Weighted clusters for the SU(6) Heisenberg model on the bilayer triangular lattice, J = (1, 0.5)

SU(6) spins, each with six colours, sit on the infinite bilayer triangular lattice. Its 2D cell has two sites (A1, A2), and A1(1,0) is A1 shifted by (1,0) cells. Each cell's seven bonds form two symmetry classes:
class 1, J₁ = 1: A1–A1(1,0), A1–A1(0,1), A1–A1(1,−1), A2–A2(1,0), A2–A2(0,1), A2–A2(1,−1) (in a layer, making separate nets)
class 2, J₂ = 0.5: A1–A2 (rungs, making dimers)
H = Σ J Pᵢⱼ counts each bond once. Pᵢⱼ swaps two sites' colours. Bound the ground-state energy per site, e.

Bounds are rounded outwards (lower ones down, upper ones up), and a tiny safety margin can shift even round values. Gaps and percentages come from the printed numbers.

Let p₁, p₂ be the means of ⟨P⟩ over each class. Then e = 3p₁ + 0.25 p₂. The contents of Young diagrams with at most six rows show 6p₁ ≥ −5 on a six-arm star (A1, A1(1,0), A1(−1,0), A1(0,1), A1(0,−1), A1(1,−1), A1(−1,1)) and 6p₁ + p₂ ≥ −5 on a seven-arm star (A1, A2, A1(1,0), A1(−1,0), A1(0,1), A1(0,−1), A1(1,−1), A1(−1,1)). Multiplying by 0.25 and 0.25 and summing gives e ≥ −2.5000.

Any state bounds e from above. These repeat a unit along the given cell vectors, perhaps with commuting or disjoint gates on top, so that interval arithmetic can evaluate them on the infinite lattice.
optimized unit | repeated by | e ≤
six unentangled spins | (1,1) (1,−2) | 10⁻⁶
four 6-site clusters | (4,−4) (1,2) | −1.2083
two 6-site clusters joined by six 2-site gates | (2,−2) (1,2) | −1.2136

For Anderson's cluster bound, spread one cell's total couplings, 6 for p₁ and 0.5 for p₂, over the matching terms in a cluster, to make an operator W. Averaged over its symmetry copies, ⟨W⟩ = 2e in the ground state, so e ≥ λ/2 for its lowest eigenvalue λ. The weights can be tuned, and other terms added with weights that cancel over equivalent places, since neither changes that average. These are four of 20 clusters tried with tuned weights, each the best trade-off of bound and simplicity in its size range, except III, picked as a weaker contrast:
I, a class-1 bond with one of its ten neighbours: A1, A1(1,0), A2
II, A1 with six of its seven neighbours: A1, A1(−1,0), A1(0,−1), A1(−1,1), A1(0,1), A1(1,−1), A2
III, a square with three of its 16 neighbours: A1, A2, A2(1,0), A1(1,0), A1(−1,0), A2(0,1), A2(1,−1)
IV, A1 with its seven neighbours: A1, A2, A1(1,0), A1(−1,0), A1(0,1), A1(0,−1), A1(1,−1), A1(−1,1)

The table has certified lower bounds on e, with the number of free weights in brackets. The gap is from a row's best bound to the best trial state's energy, relative to 1.7553, that state's depth below the infinite-temperature energy 13/24.
cluster | sites | bonds by class | equal weights | tuned weights | added pair terms | added three-site terms | gap | seconds
I | 3 | 1+1 | −3.2501 | none free | none free | not run | 116% | <0.1
II | 7 | 9+1 | −2.9896 | −2.9730 (4) | −2.9729 (8) | −2.9729 (20) | 100% | 0.4
III | 7 | 7+2 | −3.1229 | −3.1126 (5) | −3.1042 (9) | −3.1042 (21) | 108% | 0.4
IV | 8 | 12+1 | −2.5001 | −2.4821 (1) | none free | not run | 72% | 0.2
On IV, tuned weights close 1.4% of the gap from −2.5001 and added pair terms none.

Number the sites of IV from 1 to 8. Each row's terms share its weight evenly.
for | terms | equal weight | mean in a ground state of that W | tuned weight
p₁ | 1–3, 1–4, 1–5, 1–6, 1–7, 1–8 | 3 | −0.805 | 6
p₁ | 3–5, 3–7, 4–6, 4–8, 5–8, 6–7 | 3 | −0.833 | 0
p₂ | 1–2 | 0.5 | −0.171 | 0.5
Equal weights let p₁ be −0.833 on 3–5 but −0.805 on the equivalent 1–3. Tuning gives these two terms the weights 0 and 1.0, and both means become −0.827 in a mixture of the tuned W's lowest states. For the Young diagrams [3,1,1,1,1,1], [2,2,1,1,1,1], [4,1,1,1,1], [3,2,1,1,1], [2,2,2,1,1], W's lowest levels are −4.9641, −4.9495, −3.9641, −3.9580, −3.9142, and no other sector goes below the least of them. With these rounded weights, interval Cholesky factorization proves W ≥ −4.9642, so e ≥ −2.4821.

So −2.4821 ≤ e ≤ −1.2136, which is 1.2136 to 2.4821 below the unentangled state's 0.
uncertified mean | optimum of cluster IV | best trial state | difference × coefficient in e
p₁ | −0.8274 | −0.4181 | 1.2279
p₂ | 0.0000 | 0.1632 | 0.0408
The last column adds up to 1.2687, which differs from cluster IV's gap of 1.2685 owing to rounding.

Retuning cluster II, without added terms, at other values of J₂ gives these bounds, beside its uncertified means:
J₂ | e ≥ | p₁ | p₂
−0.1 | −3.0089 | −1.00 | 0.19
0.1 | −2.9922 | −1.00 | 0.15
0.3 | −2.9801 | −1.00 | 0.10
0.7 | −2.9720 | −0.99 | −0.02
0.9 | −2.9776 | −0.98 | −0.09
1.3 | −3.0442 | −0.82 | −0.92